A one-dimensional cluster ABC with contact forces

The real line holds one particle A of mass 1, one particle B of mass 1 and a fixed centre C. H = Σpᵢ²/2mᵢ + Σgᵢⱼδ(xᵢ − xⱼ) over three pairs (ħ = 1), where g(AB) = −4, g(AC) = 1 and g(BC) = −2. Is ABC stable, and where is the bottom E of its spectrum?

Decimal bounds, including those on the margin of stability, are rounded outwards (lower ones down, upper ones up). Percentages come from the printed bounds.

A pair of reduced mass μ has the cusp exp(−κ|x|), with κ = −μg: κ(AB) = 4 × 1/2 = 2, κ(AC) = −1 × 1 = −1 and κ(BC) = 2 × 1 = 2. So AB is bound at −½ × 2 × 4 = −4 and BC is bound at −½ × 2 × 2 = −2.

Share each particle's kinetic energy equally among its attractive pairs (one for A, two for B), which then have reduced masses μ(AB) = 2/3 and μ(BC) = 2. Dropping the AC repulsion leaves E ≥ −Σμg²/2 = −28/3 ≥ −9.3334.

Barta: E is at least the least Hψ/ψ of any positive ψ. The product ψ of the three cusps cancels every δ, and decays in each gap at the rate a = Σκ of the pairs spanning it. With vᵢ = −∂ᵢ ln ψ/mᵢ, the three orderings up to reflection have
ordering | a | v | Hψ/ψ = −Σ½mv² | probability
ABC | 1, 1 | −1, 0, 0 | −1/2 | 2/3
ACB | 1, 4 | −1, 0, 4 | −1/2 − 8 = −17/2 | 1/6
BAC | 4, 1 | −4, 3, 0 | −8 − 9/2 = −25/2 | 1/6
The least value, in BAC, proves E ≥ −25/2 = −12.5000. The probabilities go as 1/Πa, and averaging gives E ≤ −23/6 ≤ −3.8333.

The v need not be a gradient. Squaring ∂ᵢ + mᵢvᵢ proves E ≥ −max Σ½mv² whenever the separation speeds of two neighbours, before and after their exchange, add up to at least −2g: 8 for AB, −2 for AC and 4 for BC. The centre C keeps v = 0. The optimum rounds to this, with v reversed and negated in mirror images.
ordering | v | Σ½mv²
ABC | −3.49, −0.48, 0 | 6.20525
ACB | −0.35, 0, 3.52 | 6.25645
BAC | −2.64, 2.35, 0 | 6.24605
In BAC, for instance, BA has 4.99 + 3.01 = 8 with ABC and AC has −2.35 + 0.35 = −2 with BCA. Hence E ≥ −6.25645.

For an upper bound, let the rate in a gap depend freely on the two groups that it separates: a = 2.1 for A–BC, 3.5 for B–AC and 2 for C–AB.
ordering | probability | v | Σ½mv² | contacts Σga
ABC | 0.4605 | −2.1, 0.1, 0 | 2.210 | −8.4 − 4 = −12.4
ACB | 0.2632 | −2.1, 0, 3.5 | 8.330 | 2.1 − 7 = −4.9
BAC | 0.2763 | −3.5, 1.5, 0 | 7.250 | −14 + 2 = −12
The unrounded entries give E ≤ −5.1026, and sums of 3, 8 and 24 such functions give −5.2535, −5.3503 and −5.3715 (0.65 s).

Against E ≤ −5.3715, relative gaps are 74% for shared kinetic energy, 133% for Barta and 16% for the unrounded v, whose bound is −6.2377 (6 ms). Dropping the AC repulsion lowers that to −6.940. Uncertified, the optimum's multipliers (and the trial state) give probability 0.289 (0.413) to ABC, 0.328 (0.302) to ACB and 0.383 (0.285) to BAC, while ⟨δ⟩ is 2.02 (1.94) for AB, 0.23 (0.95) for AC and 2.30 (1.96) for BC.

Thresholds are −4 for C + AB, −2 for A + BC and 0 for B + AC. So ABC is stable, by at least 1.3715 and at most 2.2377, against C + AB.